The one-electron bond of charges 0.5 and 0.3, over all distances

In atomic units and in the continuum, h = −∇²/2 − 0.5/r₁ − 0.3/r₂ has the ground-state energy ε when its centres are fixed R apart. Bound E, the least value of ε + 0.15/R.

Final and intermediate bounds are rounded outwards (lower ones down, upper ones up), with their coefficients and those of P rounded in the safe direction. The gap comes from the printed bounds.

1. Local energies at a few distances. Put ξ = (r₁ + r₂)/R, η = (r₂ − r₁)/R, x = (1 − η)/2 and ψ = (ξ + c)^σ·e^(βη − pξ)P(x), with σ = 0.8R/(2p) − 1. Then hψ/ψ + 2p²/R² = (GP/P − f)/(2r₁r₂), where y = 1/(ξ + c),
f = σ[2pc + σ + 1 − 2(p(c² − 1) + cσ)y + (σ − 1)(c² − 1)y²] and GP = x(1 − x)(4(p² − β²)P + 4βP′ − P″) + (1 − 2x)((2β − 0.2R)P − P′).
By Barta's inequality, P > 0 and GP ≥ P·max f prove that h is at least −2p²/R². P comes from the power series, and a polynomial is nonnegative on [0, 1] if its coefficients' running sums are.
R = 1.4, p = 0.521: σ = 1.12/1.042 − 1 ≈ 0.074856, and c = 0.95 gives f ≤ 0.1546 − 0.0030y + 0.0068y² ≤ 0.1549 for 0 < y ≤ 1/1.95. With β = 0.2, P = 1 − 0.035x + 0.147x² + 0.021x³ has GP − 0.1549P = 0.0001 + 0.0009855x + 0.00130396x² + 0.199676148x³ − 0.172086264x⁴ − 0.019441044x⁵ ≥ 0. So R²ε ≥ −0.542882.
R = 1.7, p = 0.621: σ = 1.36/1.242 − 1 ≈ 0.095008, and c = 0.95 gives f ≤ 0.2162 − 0.0056y + 0.0084y² ≤ 0.2162 for 0 < y ≤ 1/1.95. With β = 0.2, P = 1 − 0.157x + 0.212x² + 0.013x³ has GP − 0.2162P = 0.0008 − 0.0005126x + 0.005899052x² + 0.330695516x³ − 0.307890236x⁴ − 0.017973332x⁵ ≥ 0. So R²ε ≥ −0.771282.
R = 2.3, p = 0.805: σ = 1.84/1.61 − 1 ≈ 0.14286, and c = 0.93 gives f ≤ 0.3772 − 0.0068y + 0.0166y² ≤ 0.3782 for 0 < y ≤ 1/1.93. With β = 0.2, P = 1 − 0.439x + 0.379x² − 0.055x³ + 0.041x⁴ has GP − 0.3782P = 0.0008 − 0.0007302x + 0.0080503x² + 0.0046388x³ + 0.0031024x⁴ + 0.1072016x⁵ − 0.0997161x⁶ ≥ 0. So R²ε ≥ −1.29605.
R = 3, p = 1.01: σ = 2.4/2.02 − 1 ≈ 0.18812, and c = 0.9 gives f ≤ 0.566 + 0.009y + 0.030y² ≤ 0.580 for 0 < y ≤ 1/1.9. With β = 0.3, P = 1 − 0.58x + 0.55x² − 0.098x³ + 0.088x⁴ has GP − 0.580P = 0.0008x + 0.000768x² + 0.004092x³ + 0.0733408x⁴ + 0.2695944x⁵ − 0.3273952x⁶ ≥ 0. So R²ε ≥ −2.0402.
R = 4.1, p = 1.32: σ = 3.28/2.64 − 1 ≈ 0.24242, and c = 0.9 gives f ≤ 0.878 + 0.016y + 0.035y² ≤ 0.897 for 0 < y ≤ 1/1.9. With β = 0.5, P = 1 − 0.72x + 0.81x² − 0.12x³ + 0.22x⁴ has GP − 0.897P = 0.003 + 0.00584x + 0.030718x² + 0.007928x³ + 1.213732x⁴ + 0.190464x⁵ − 1.313312x⁶ ≥ 0. So R²ε ≥ −3.4848.
R = 5.5, p = 1.68: σ = 4.4/3.36 − 1 ≈ 0.30952, and c = 0.9 gives f ≤ 1.342 + 0.026y + 0.041y² ≤ 1.368 for 0 < y ≤ 1/1.9. With β = 0.8, P = 1 − 0.87x + 0.99x² − 0.14x³ + 0.37x⁴ + 0.14x⁵ has GP − 1.368P = 0.002 + 0.00076x + 0.006328x² + 0.088576x³ − 0.065608x⁴ + 5.664576x⁵ − 4.387808x⁶ − 1.222144x⁷ ≥ 0. So R²ε ≥ −5.6448.

2. Between them. R²ε is concave, since in units of R the operator R²h is linear in R. So it lies above its chords, and for U = ε + 0.15/R:
R ≤ 1.1: the united atom gives R²ε ≥ −0.32R², and U ≥ −0.1837.
1.1 to 1.4: R²ε ≥ 0.1837 − 0.5190R, so U ≥ 0.1837/R² − 0.369/R ≥ −0.1837, with the minimum at R = 1.1.
1.4 to 1.7: R²ε ≥ 0.5230 − 0.7614R, so U ≥ 0.5230/R² − 0.6114/R ≥ −0.1787, with the minimum at R = 1.7.
1.7 to 2.3: R²ε ≥ 0.7157 − 0.8747R, so U ≥ 0.7157/R² − 0.7247/R ≥ −0.1835, with the minimum at R ≈ 1.98.
2.3 to 3: R²ε ≥ 1.1490 − 1.0631R, so U ≥ 1.1490/R² − 0.9131/R ≥ −0.1815, with the minimum at R ≈ 2.52.
3 to 4.1: R²ε ≥ 1.8997 − 1.3133R, so U ≥ 1.8997/R² − 1.1633/R ≥ −0.1781, with the minimum at R ≈ 3.27.
4.1 to 5.5: R²ε ≥ 2.8410 − 1.5429R, so U ≥ 2.8410/R² − 1.3929/R ≥ −0.1708, with the minimum at R = 4.1.
R ≥ 5.5: ε rises with R (Lieb and Simon), so U ≥ −5.6448/5.5² ≥ −0.1867.
The least of these gives E ≥ −0.1867.

3. A trial state at R = 2.2. Take e^(−0.73ξ)Y with Y = 1 + 0.25η + 0.1η². The volume element is (ξ² − η²)dξ dη. So for charges Z₁ and Z₂ and a decay rate w in ξ, ⟨h⟩ = 2⟨w²(ξ² − 1) + (1 − η²)Y′²/Y² − R(Z₁ + Z₂)ξ − R(Z₁ − Z₂)η⟩/(R²⟨ξ² − η²⟩), with separate averages over ξ and η. The weight e^(−1.46ξ) on ξ > 1 gives ⟨ξ⟩ = 123/73 and ⟨ξ²⟩ = 17629/5329. Also
Y² = 1 + 0.5η + 0.2625η² + 0.05η³ + 0.01η⁴ and (1 − η²)Y′² = 0.0625 + 0.1η − 0.0225η² − 0.1η³ − 0.04η⁴.
The weight Y² has mean 1.0895 on |η| < 1, and gives ⟨η⟩ = 1060/6537, ⟨η²⟩ = 16265/45759 and ⟨(1 − η²)Y′²/Y²⟩ = 94/2179. So
⟨h⟩ ≈ 2(0.73²·2.3081 + 0.043139 − 1.76·1.6849 − 0.44·0.16215)/(2.2²(3.3081 − 0.35545)), and ⟨h⟩ ≤ −0.2468. Hence E ≤ −0.2468 + 0.15/2.2 = −1228/6875 ≤ −0.1786.

Result: −0.1867 ≤ E ≤ −0.1786. The gap is 15.1% of the trial state's bond energy, 0.0536. Numerical separation gives −0.1787 (uncertified), 0.008 above the lower bound and 0.0001 below the upper. Against the separated limit −0.125, the bond is worth between 0.0536 and 0.0617. The weakest stretch starts at R = 5.5.